Driven Jaynes–Cummings model with a Stark term and a Kerr term: lowest level of a sector

A doublet (σz = ±1, σ₊ = σ₋† = |↑⟩⟨↓|) couples to an untruncated oscillator a. In units of a's quantum,
H = a†a + 0.5σz − 0.25σz a†a + 0.2a†²a² + (aσ₊ + a†σ₋) + 1.5(σ₊ + σ₋).
Enclose the lowest energy E among the states that H connects to |0,↓⟩ (no quanta).

Bounds are rounded outwards (lower ones down, upper ones up). Gaps, misses and percentage errors come from the printed numbers.

aσ₊ annihilates |0,↓⟩, and σ₊ and a†σ₋ alternately generate |0,↓⟩, |0,↑⟩, |1,↓⟩, |1,↑⟩, |2,↓⟩, …. In this chain d(n) = ⟨n|H|n⟩ and β(n) = ⟨n−1|H|n⟩², counting sites from 0.
|j,↓⟩: d(2j) = j − 0.5 + 0.25j + 0.2j(j−1) = 0.2j² + 1.05j − 0.5, β(2j) = j.
|j,↑⟩: d(2j+1) = j + 0.5 − 0.25j + 0.2j(j−1) = 0.2j² + 0.55j + 0.5, β(2j+1) = 2.25.
Thus d = −0.5, 0.5, 0.75, 1.25, 2.4, 2.4, 4.45, 3.95, … and β = 0, 2.25, 1, 2.25, 2, 2.25, 3, 2.25, ….

For any weight q > 0, a link can lower the energy by at most qψ(n)² + (β/q)ψ(n−1)², by a completed square. So H ≥ diag R, with R(n) = d(n) − q(n) − β(n+1)/q(n+1) and q(0) = 0. The weights q(2j) = j and q(2j+1) = 1.5 give
R(2j) = 0.2j² + 1.05j − 0.5 − j − 1.5 = 0.2j² + 0.05j − 2,
R(2j+1) = 0.2j² + 0.55j + 0.5 − 1.5 − 1 = 0.2j² + 0.55j − 2.
So R = −2, −2, −1.75, −1.25, −1.1, … and E ≥ R(0) = −2.

Now keep sites 0 to 6 exact. For the tail, q(2j) = 1.6j and q(2j+1) = 3 give
R(2j) = 0.2j² + 1.05j − 0.5 − 1.6j − 0.75 = 0.2j² − 0.55j − 1.25,
R(2j+1) = 0.2j² + 0.55j + 0.5 − 3 − 0.625 = 0.2j² + 0.55j − 3.125.
Beyond site 6, R(n) ≥ R(8) = −0.25 ≥ x = −1.815, so there the pivots of H − x, eliminated inwards by p(n) = d(n) − x − β(n+1)/p(n+1), are at least q(n). From q(7) = 3, rounding down:
p(6): 6.265 − 2.25/3 → 5.515
p(5): 4.215 − 3/5.515 → 3.671
p(4): 4.215 − 2.25/3.671 → 3.602
p(3): 3.065 − 2/3.602 → 2.509
p(2): 2.565 − 2.25/2.509 → 1.668
p(1): 2.315 − 1/1.668 → 1.715
p(0): 1.315 − 2.25/1.715 → 0.003
All are positive, so E ≥ −1.815. The state ψ = (50, −44, 26, −16, 6, −2, 1) has Σψ² = 5409 and Σdψ² = −1250 + 968 + 507 + 320 + 86.4 + 9.6 + 4.45 = 645.45, and the links subtract 2(2200√2.25 + 1144√1 + 416√2.25 + 96√2 + 12√2.25 + 2√3) ≥ 10450.4, so ⟨H⟩ ≤ (645.45 − 10450.4)/5409 ≤ −1.812.

The coupling lowers the level by S = d(0) − E ≈ 1.31. Each row is a separate certificate, whose pivots keep more digits than the worked ones.
last site kept | lower (pivots) | upper (chain cut there) | gap/S | time
1 | −2.38 (tail) | −1.58 | 0.61 | 3 ms
2 | −2.38 (tail) | −1.73 | 0.50 | 3 ms
4 | −1.8144 | −1.8097 | 0.0036 | 3 ms
5 | −1.81346 | −1.81280 | 5.0e-4 | 3 ms
7 | −1.8133197 | −1.8133148 | 3.7e-6 | 4 ms
9 | −1.813318400 | −1.813318387 | 9.9e-9 | 4 ms
(tail): set by the least R further out.

The bound −2 misses by 14% of S, of which 40% is ⟨R⟩ − R(0) and 60% the dropped squares. Uncertified, ⟨a†a⟩ ≈ 0.190 and ⟨σz⟩ ≈ −0.196.

Second-order perturbation theory about site 0 gives −0.5 − 2.25/1 ≈ −2.750, which is too low by 72% of S. Fourth order adds (2.25/1²)(2.25/1 − 1/1.25) ≈ 3.263, and the sum, 0.513, is too high by 178% of S.

With the couplings scaled by λ, new round weights, and the miss and S taken from each row's upper bound:
λ | bound from the least R | E | its miss/S
0.25 | −0.6875 | [−0.6300, −0.6299] | 44%
0.5 | −0.95000 | [−0.94381, −0.94380] | 1.4%
1.5 | −3.250 | [−2.846, −2.845] | 17%
2 | −4.500 | [−3.981, −3.980] | 15%
3 | −7.60 | [−6.48, −6.47] | 19%